Weighted clusters for the spin-1/2 ring-exchange model on a 1/2-depleted body-centred cubic lattice, K = 0.3

Spins 1/2 sit on an infinite body-centred cubic lattice with 1/2 of its sites removed. Its 3D cell has four sites (A1 to A4), and A2(−1,0,0) is A2 shifted by (−1,0,0) cells. Each cell's eight bonds are equivalent, with J = 1: A1–A2, A1–A2(−1,0,0), A1–A4, A1–A4(−1,−1,−1), A2–A3, A2–A3(0,−1,0), A3–A4, A3–A4(0,0,−1).
H = Σ J Sᵢ·Sⱼ + K Σ R counts each bond once, with K = 0.3 and ħ = 1. Each cell has a term R on the rings A1–A2(−1,0,0)–A3(−1,−1,0)–A4(−1,−1,−1) and A1–A2–A3–A4. It is the cyclic permutation of the four spins plus its inverse. Bound the ground-state energy per site, e.

Bounds are rounded outwards (lower ones down, upper ones up), and a tiny safety margin can shift even round values. Gaps and percentages come from the printed numbers.

Let c be the mean of ⟨S·S⟩ over the bonds and r that of ⟨R⟩ over the rings. Then e = 2c + 0.15 r. One bond has S·S = −3/4, 1/4 at total spin 0, 1, with levels −0.75, 0.25. R lies between −2 and 2. Term by term, e ≥ −2 × 0.75 − (1/2) × 0.6 = −1.8000.

Any state bounds e from above. These repeat a unit along the given cell vectors, perhaps with commuting or disjoint gates on top, so that interval arithmetic can evaluate them on the infinite lattice.
optimized unit | repeated by | e ≤
four unentangled spins | (1,0,0) (0,1,0) (0,0,1) | −0.5 + 10⁻⁶
one 16-site cluster | (1,2,1) (1,1,−1) (1,0,1) | −0.5965
one 16-site cluster joined by three 4-site gates | (1,2,1) (1,0,1) (1,0,−1) | −0.6407

For Anderson's cluster bound, spread one cell's total couplings, 8 for c and 0.6 for r, over the matching terms in a cluster, to make an operator W. Averaged over its symmetry copies, ⟨W⟩ = 4e in the ground state, so e ≥ λ/4 for its lowest eigenvalue λ. The weights can be tuned, and other terms added with weights that cancel over equivalent places, since neither changes that average. These are six of 44 clusters tried with tuned weights, each the best trade-off of bound and simplicity in its size range, except IV, picked as a weaker contrast:
I, a square: A1, A2, A3, A4
II, A1 with its four neighbours and two further sites: A1, A2, A4, A2(−1,0,0), A4(−1,−1,−1), A3, A3(−1,−1,0)
III, a bond with its six neighbours and two further sites: A1, A2, A3, A4, A3(0,−1,0), A4(−1,−1,−1), A1(1,0,0), A2(−1,0,0), A3(−1,−1,0), A4(0,−1,−1)
IV, A1 with its four neighbours and six further sites: A1, A2, A4, A2(−1,0,0), A4(−1,−1,−1), A3, A3(−1,−1,0), A2(0,1,0), A4(0,0,−1), A2(−1,−1,0), A4(−1,−1,0)
V, A1 with its four neighbours and eight further sites: A1, A2, A4, A2(−1,0,0), A4(−1,−1,−1), A3, A3(−1,−1,0), A2(0,1,0), A4(0,0,−1), A2(−1,−1,0), A4(−1,−1,0), A1(1,1,0), A1(−1,−1,0)
VI, a square with its eight neighbours and four further sites: A1, A2, A3, A4, A1(1,0,0), A2(−1,0,0), A2(0,1,0), A3(0,−1,0), A3(0,0,1), A4(0,0,−1), A1(1,1,1), A4(−1,−1,−1), A1(1,1,0), A2(0,1,1), A3(−1,−1,0), A4(0,−1,−1)

The table has certified lower bounds on e, with the number of free weights in brackets. The gap is from a row's best bound to the best trial state's energy, relative to 0.6782, that state's depth below the infinite-temperature energy 0.0375.
cluster | sites | bonds | equal weights | tuned weights | added pair terms | added four-site terms | gap | seconds
I | 4 | 4 | −0.8001 | none free | none free | none free | 24% | <0.1
II | 7 | 8 | −0.7579 | −0.7371 (1) | −0.7115 (2) | none free | 10% | <0.1
III | 10 | 12 | −0.7466 | −0.7149 (7) | −0.7025 (14) | −0.6958 (86) | 8.1% | 2
IV | 11 | 12 | −0.7662 | −0.7273 (2) | −0.7080 (7) | −0.6987 (55) | 8.6% | 3
V | 13 | 16 | −0.7277 | −0.7099 (4) | −0.6900 (13) | not run | 7.3% | 1
VI | 16 | 20 | −0.7318 | −0.6998 (3) | −0.6900 (6) | not run | 7.3% | 21
On V, tuned weights close 20% of the gap from −0.7277 and added pair terms 23%. The 10 sites of III beat the 11 of IV by 0.0029.

Number the sites of VI from 1 to 16. Each row's terms share its weight evenly.
for | terms | equal weight | mean in a ground state of that W | tuned weight
c | 1–2, 1–4, 2–3, 3–4 | 1.6 | −0.303 | 3.57
c | 1–6, 1–12, 2–5, 2–8, 3–7, 3–10, 4–9, 4–11 | 3.2 | −0.193 | 3.07
c | 5–16, 6–15, 7–13, 8–16, 9–14, 10–13, 11–14, 12–15 | 3.2 | −0.351 | 1.36
r | 1–2–3–4 | 0.12 | 0.024 | 0.26
r | 1–6–15–12, 5–2–8–16, 11–14–9–4, 13–7–3–10 | 0.48 | −1.471 | 0.34
Equal weights let c be −0.351 on 5–16 but −0.193 on the equivalent 1–6. Tuning gives these two terms the weights 0.17 and 0.38, and both means become −0.319 in a mixture of the tuned W's lowest states. For total Sᶻ = 0, 1, 2, 3, 4, W's lowest levels are −2.7989, −2.7908, −2.7812, −2.7684, −2.5756, and no other sector goes below the least of them. With these rounded weights, interval Cholesky factorization proves W ≥ −2.7990, so e ≥ −0.6998.

That optimum still tells apart operators that the lattice makes equivalent. Added terms equalize the set below, the best of up to four tried, using two of the three further free weights.
added terms | mean beforehand | weight
S·S on 1–3, 2–4 | 0.221 | −0.61
S·S on 1–15, 2–16, 3–13, 4–14 | 0.214 | −0.83
S·S on 5–8, 6–12, 7–10, 9–11 | 0.250 | 1.44
The five earlier weights are now 3.29, 3.35, 1.36, 0.24, 0.36. With this rounding, W ≥ −2.7605, so e ≥ −0.6902, a gain of 0.0096. The table's −0.6900 comes from a separate certificate, with all six free weights tuned to seven decimals.

The best lower bound is the table's entry for V with added pair terms, whose certificate isn't printed. So −0.6900 ≤ e ≤ −0.6407, which is 0.1407 to 0.1900 below the unentangled state's −0.5. Diagonalizing 20 sites with periods (2,2,1) (1,0,2) (0,1,1) gives an uncertified −0.6969, which the lower bound rules out for the infinite lattice.
uncertified mean | optimum of cluster V | best trial state | difference × coefficient in e
c | −0.3199 | −0.3039 | 0.0320
r | −0.3346 | −0.2198 | 0.0172
The last column adds up to 0.0492, which differs from cluster V's gap of 0.0493 owing to rounding.

Retuning cluster V, without added terms, at other values of K gives these bounds, beside its uncertified means:
K | e ≥ | c | r
−0.3 | −0.8364 | −0.35 | 0.86
−0.1 | −0.7606 | −0.36 | 0.64
0.1 | −0.7118 | −0.36 | 0.30
0.5 | −0.8154 | −0.26 | −1.19
0.7 | −0.9424 | −0.24 | −1.32
1.1 | −1.2117 | −0.23 | −1.36
Used as a trial state at another K, the original ground state has energy e + (0.5 r)(K − 0.3), which can't be below that row's bound. Since e ≤ −0.6407, K = 1.1 gives r ≥ (−1.2117 + 0.6407)/0.4 ≥ −1.428 and K = −0.1 gives r ≤ (−0.7606 + 0.6407)/(−0.2) ≤ 0.600.